A particle in a wavy disc with the harmonics 4 and 5

A hard wall follows (1.5ρ cos t, ρ sin t), with ρ = 1 − 0.1 cos 4t + 0.05 cos 5t. Bound the lowest eigenvalue λ of the continuum −∇² inside.

Bounds, including those on the sums u and v, are rounded outwards (lower ones down, upper ones up). Percentages come from the printed bounds.

The area is 1.509375π, so Faber–Krahn gives λ ≥ 3.831. In polar coordinates, these two sums solve −∇²ψ = k²ψ exactly, for k = 2.04 and 2.15:

u = J₀(2.04r) + 0.02 J₁(2.04r) cos θ + 0.78 J₂(2.04r) cos 2θ − 0.26 J₃(2.04r) cos 3θ − 1.4 J₄(2.04r) cos 4θ + 2.6 J₅(2.04r) cos 5θ
v = J₀(2.15r) + 0.15 J₁(2.15r) cos θ + 0.72 J₂(2.15r) cos 2θ − 0.15 J₃(2.15r) cos 3θ − 1.1 J₄(2.15r) cos 4θ + 1.7 J₅(2.15r) cos 5θ

Along the part of the wall that symmetry doesn't repeat, with each term rounded to three decimals and left out if that gives zero:

t | r, θ | u on the wall | v on the wall
0° | 1.425, 0.0° | −0.227 + 0.007 + 0.377 − 0.076 − 0.168 + 0.098 = 0.011 | −0.281 + 0.047 + 0.350 − 0.048 − 0.155 + 0.080 = −0.007
15° | 1.417, 10.1° | −0.221 + 0.007 + 0.353 − 0.065 − 0.126 + 0.061 = 0.009 | −0.276 + 0.047 + 0.329 − 0.041 − 0.116 + 0.050 = −0.007
30° | 1.401, 21.1° | −0.208 + 0.007 + 0.279 − 0.033 − 0.016 − 0.024 = 0.005 | −0.264 + 0.047 + 0.260 − 0.021 − 0.015 − 0.020 = −0.013
45° | 1.357, 33.7° | −0.172 + 0.007 + 0.143 + 0.013 + 0.101 − 0.078 = 0.014 | −0.231 + 0.046 + 0.134 + 0.008 + 0.094 − 0.064 = −0.013
60° | 1.232, 49.1° | −0.055 + 0.006 − 0.050 + 0.048 + 0.101 − 0.021 = 0.029 | −0.119 + 0.045 − 0.048 + 0.031 + 0.094 − 0.018 = −0.015
75° | 1.039, 68.1° | 0.155 + 0.004 − 0.213 + 0.035 − 0.002 + 0.023 = 0.002 | 0.091 + 0.031 − 0.209 + 0.023 − 0.002 + 0.019 = −0.047
90° | 0.900, 90.0° | 0.319 − 0.246 − 0.035 = 0.038 | 0.261 − 0.243 − 0.033 = −0.015
105° | 0.939, 111.9° | 0.273 − 0.004 − 0.188 − 0.027 − 0.002 − 0.014 = 0.038 | 0.213 − 0.032 − 0.185 − 0.018 − 0.002 − 0.012 = −0.036
120° | 1.174, 130.9° | 0.005 − 0.007 − 0.048 − 0.043 + 0.086 + 0.017 = 0.010 | −0.061 − 0.048 − 0.046 − 0.028 + 0.080 + 0.014 = −0.089
135° | 1.447, 146.3° | −0.244 − 0.006 + 0.146 − 0.015 + 0.124 + 0.102 = 0.107 | −0.296 − 0.037 + 0.135 − 0.009 + 0.114 + 0.083 = −0.010
150° | 1.522, 158.9° | −0.293 − 0.006 + 0.281 + 0.038 − 0.021 + 0.034 = 0.033 | −0.338 − 0.033 + 0.256 + 0.024 − 0.019 + 0.028 = −0.082
165° | 1.379, 169.9° | −0.191 − 0.008 + 0.350 + 0.062 − 0.115 − 0.054 = 0.044 | −0.248 − 0.052 + 0.328 + 0.039 − 0.107 − 0.044 = −0.084
180° | 1.275, 180.0° | −0.097 − 0.009 + 0.358 + 0.061 − 0.118 − 0.060 = 0.135 | −0.160 − 0.064 + 0.341 + 0.039 − 0.110 − 0.050 = −0.004

A fine grid with a bound on the second derivative proves u ≥ 0.0012 and v ≤ −0.0040 on the whole wall. As v(0) = 1, a nodal domain of v lies inside, so λ ≤ 2.15² = 4.6225. If u were negative somewhere inside, that nodal domain would have the level 2.04², and so by Faber–Krahn an area of at least 1.389π. For r ≤ 0.35, |Jₘ(x)| ≤ (x/2)ᵐ/m! gives u ≥ J₀(0.714) − 0.060 > 0. The remaining area 1.386875π is too small. So u is positive, and by Barta λ ≥ 2.04² = 4.1616. Linear programs for the coefficients, which must leave a margin for the gaps in the grid, give:

highest order | lower | upper | gap/upper | time
0 | 2.47 | 7.32 | 66% | 0.3 s
1 | 2.63 | 7.15 | 63% | 0.4 s
2 | 3.51 | 5.14 | 32% | 0.5 s
4 | 4.00 | 4.79 | 16% | 0.6 s
7 | 4.19 | 4.54 | 7.7% | 0.8 s
11 | 4.30 | 4.45 | 3.4% | 1.0 s
17 | 4.344 | 4.409 | 1.5% | 1.5 s

The best lower bound, 4.344, beats Faber–Krahn by 13%.